Frustrating spins 1/2 on a 9-site fragment of the face-centred cubic lattice

All 9 sites have spin s = 1/2. H = Σ J Sᵢ·Sⱼ over 13 bonds:
J = 1 on 1–2, 1–5, 2–3, 2–6, 4–5, 4–7, 7–8, 7–9
J = x on 1–4, 2–5, 3–6, 5–7, 8–9
As x rises from 0, bound the first point x* at which the ground state's total spin changes.

Bounds are rounded outwards (lower ones down, upper ones up), and the intercepts and slopes of the states' lines are rounded up. Percentages come from the printed bounds.

Write H = A + xB. For x ≤ 0, Lieb–Mattis applies to the sublattices {1,3,4,6,8,9} and {2,5,7}, of spins 6×1/2 = 3 and 3×1/2 = 3/2, so S = 3/2. Let E be the lowest energy with S = 3/2, and F that of the other 4 sectors. Certified diagonalization (<0.1 s) gives, at x = 0:
S | multiplets | energy ≥ | slope ⟨B⟩ ≤
1/2 | 42 | −3.251 | 0.903
3/2 | 48 | −3.359 | 1.011
5/2 | 27 | −2.194 | 0.770
7/2 | 8 | −0.152 | 1.209
9/2 | 1 | 1.999 | 1.251

Split B into solvable pieces, with S(…) summing spins:
  S₅·S(2,7) ≥ −(1/2)×(1 + 1) = −1
  S₁·S₄ ≥ −(1/2)×(1/2 + 1) = −0.75
  S₃·S₆ ≥ −(1/2)×(1/2 + 1) = −0.75; likewise S₈·S₉
So B ≥ −1 − 0.75 − 2×0.75 = −3.25. By Weyl, F ≥ −3.251 − 3.25x while E's state at x = 0 gives E ≤ −3.358 + 1.011x, so x* ≥ 0.107/4.261 ≥ 0.0251.

E and F are concave, so they lie above their chords and below their states' lines ⟨A⟩ + x⟨B⟩. The spin holds while one of E's lines is under F's chords, and has changed once one of F's lines is under E's chords. A coarse scan first finds the spin changed at x = 1, so start there.
x = 1: E ≥ −2.852 with line −2.051 − 0.799x, and F ≥ −3.458 (S = 1/2) with line −0.499 − 2.957x.
  −3.358 + 1.011x minus F's chord is −0.107 at 0 and 1.111 at 1, so x* ≥ 1×0.107/1.218 ≥ 0.087.
  −0.499 − 2.957x minus E's chord is 2.86 at 0 and −0.604 at 1, so x* ≤ 1×2.86/3.464 ≤ 0.83.
x = 0.5: E ≥ −2.882 with line −3.323 + 0.885x, and F ≥ −2.84 (S = 1/2) with line −3.2 + 0.721x.
  [0, 0.5] is safe: at worst, at 0.5, −2.880 < −2.840.
  −3.323 + 0.885x minus F's chord is −0.0405 at 0.5 and 1.02 at 1, so x* ≥ 0.5 + 0.5×0.0405/1.0605 ≥ 0.51.
  −0.499 − 2.957x minus E's chord is 0.9045 at 0.5 and −0.604 at 1, so x* ≤ 0.5 + 0.5×0.9045/1.5085 ≤ 0.80.
x = 0.7: E ≥ −2.712 with line −3.276 + 0.807x, and F ≥ −2.903 (S = 1/2) with line −2.269 − 0.904x.
  −3.323 + 0.885x minus F's chord is −0.0405 at 0.5 and 0.1995 at 0.7, so x* ≥ 0.5 + 0.2×0.0405/0.24 ≥ 0.533.
  −2.269 − 0.904x minus E's chord is 0.161 at 0.5 and −0.1898 at 0.7, so x* ≤ 0.5 + 0.2×0.161/0.3508 ≤ 0.592.
x = 0.55: E ≥ −2.838 with line −3.314 + 0.868x, and F ≥ −2.805 (S = 1/2) with line −3.185 + 0.694x.
  [0.5, 0.55] is safe: at worst, at 0.55, −2.836 < −2.805.
  −3.314 + 0.868x minus F's chord is −0.0316 at 0.55 and 0.1966 at 0.7, so x* ≥ 0.55 + 0.15×0.0316/0.2282 ≥ 0.570.
x = 0.6: E ≥ −2.7948 with line −3.3038 + 0.8485x, and F ≥ −2.8295 (S = 1/2) with line −2.4812 − 0.5802x.
  −3.3038 + 0.8485x minus F's chord is −0.032125 at 0.55 and 0.0348 at 0.6, so x* ≥ 0.55 + 0.05×0.032125/0.066925 ≥ 0.5740.
  −2.4812 − 0.5802x minus E's chord is 0.03769 at 0.55 and −0.03452 at 0.6, so x* ≤ 0.55 + 0.05×0.03769/0.07221 ≤ 0.5761.
x = 0.575: E ≥ −2.8161 with line −3.3094 + 0.858x, and F ≥ −2.8158 (S = 1/2) with line −2.5204 − 0.5135x.
  [0.55, 0.575] is safe: at worst, at 0.575, −2.8160 < −2.8158.
  −3.3094 + 0.858x minus F's chord is −0.00025 at 0.575 and 0.0349 at 0.6, so x* ≥ 0.575 + 0.025×0.00025/0.03515 ≥ 0.5751.
  −2.5204 − 0.5135x minus E's chord is 0.0004375 at 0.575 and −0.0337 at 0.6, so x* ≤ 0.575 + 0.025×0.0004375/0.0341375 ≤ 0.5754.

So 0.5751 ≤ x* ≤ 0.5754. The width is 0.052% of the lower end, and Weyl's bound reached 4.4% of that end. To first order in x, S = 1/2 would cross at (−3.251 + 3.359)/(1.011 − 0.903) ≈ 1.00. Classical spins start to cant near 0.293. Further diagonalization finds a ground state with S = 1/2 at x = 0.577, 1, 1.5, 2, 3, 5 and 10.